A particle in a convex hexagon

The vertices are A(0, 0), B(1, 0), C(5, 1), D(5, 2), E(1, 3) and F(0, 2). Bound the lowest eigenvalue λ of the continuum −∇² with hard walls.

Bounds are rounded outwards (lower ones down, upper ones up), and mean energies are rounded up. Gaps and errors come from the printed bounds.

Each side has a linear function d that vanishes on it, and a point's distance from it is d/|∇d|.

side | function | length | value at (3/2, 3/2) | length/distance
AB | d₁ = y | 1 | 3/2 | 2/3
BC | d₂ = 4y + 1 − x | √17 | 11/2 | 34/11
CD | d₃ = 5 − x | 1 | 7/2 | 2/7
DE | d₄ = 13 − x − 4y | √17 | 11/2 | 34/11
EF | d₅ = x + 2 − y | √2 | 2 | 1
FA | d₆ = x | 2 | 3/2 | 4/3

The area is S = 10.5, the perimeter P = 13.660, and the last column adds up to Q = 9.4675. As 5d₂ + 3d₄ + 8d₅ = 60, the inradius is R ≤ 60/(5√17 + 3√17 + 8√2) ≤ 1.355. With j = 2.4048255… the first zero of J₀, the classical inequalities for convex regions give:

name | inequality | bound
Hersch | λ ≥ (π/2R)² | 1.343
Makai | λ ≥ (πP/4S)² | 1.044
Faber–Krahn | λ ≥ πj²/S | 1.730
Pólya–Szegő | λ ≤ j²Q/2S | 2.608
Pólya | λ ≤ (πP/2S)² | 4.177

Next, |∇ψ|² = (1/3)(∂xψ)² + (2/5)(∂xψ + ∂yψ)² + (1/15)(2∂xψ − 3∂yψ)². The longest chords in these directions are 5×(1, 0) (between F and D), (13/5)×(1, 1) (between A and (13/5, 13/5)) and (6/7)×(2, −3) (between E and (19/7, 3/7)). On a chord t×v, the squared derivative along v costs at least π²/t², so λ ≥ π²(1/75 + 10/169 + 49/540) ≥ 1.611.

Barta's bound is the infimum of −∇²φ/φ for a positive φ. With φ = d₁^0.05 d₂^0.8 d₃^0.6 d₄^0.8 d₅^0.3 d₆^0.7 that ratio is

0.0475/d₁² + 2.72/d₂² + 0.24/d₃² + 2.72/d₄² + 0.42/d₅² + 0.21/d₆² − 0.32/(d₁d₂) + 0.32/(d₁d₄) + 0.03/(d₁d₅) − 0.96/(d₂d₃) + 19.2/(d₂d₄) + 2.4/(d₂d₅) + 1.12/(d₂d₆) − 0.96/(d₃d₄) + 0.36/(d₃d₅) + 0.84/(d₃d₆) − 1.44/(d₄d₅) + 1.12/(d₄d₆) − 0.42/(d₅d₆).

Exact Bernstein coefficients on 17 triangles show it to be at least 1.38. At (1.6, 1.6), where d = (1.6, 5.8, 3.4, 5, 2, 1.6), it is 1.388. This bound is below Faber–Krahn's.

Crouzeix–Raviart elements prove λ₂ ≥ 4.12, so Temple's bound is mean − variance/(4.12 − mean). The trial states are d₁d₂d₃d₄d₅d₆ times a polynomial. The mean energy and variance below belong to the polynomial that is best for Temple, and Rayleigh's upper bound has its own.

degree | terms | mean | variance | Temple | Rayleigh | gap/Rayleigh | time
0 | 1 | 2.611 | 2.74 | 0.795 | 2.611 | 70% | 6 ms
1 | 3 | 2.443 | 1.9823 | 1.260 | 2.356 | 47% | 7 ms
2 | 6 | 2.7501 | 1.5482 | 1.619 | 2.325 | 30% | 9 ms
4 | 15 | 2.901 | 1.099 | 1.999 | 2.292 | 13% | 20 ms
6 | 28 | 2.974 | 0.926 | 2.165 | 2.284 | 5.2% | 30 ms
8 | 45 | 2.974 | 0.866 | 2.218 | 2.2807 | 2.7% | 40 ms

Lehmann–Goerisch with 676 quintic finite-element functions gives 2.278142 ≤ λ ≤ 2.278146. Measured from the latter, Temple's error at degree 8 is about 24 times Rayleigh's. At B, with 166.0°, ψ grows as r^1.08, but these polynomials as r².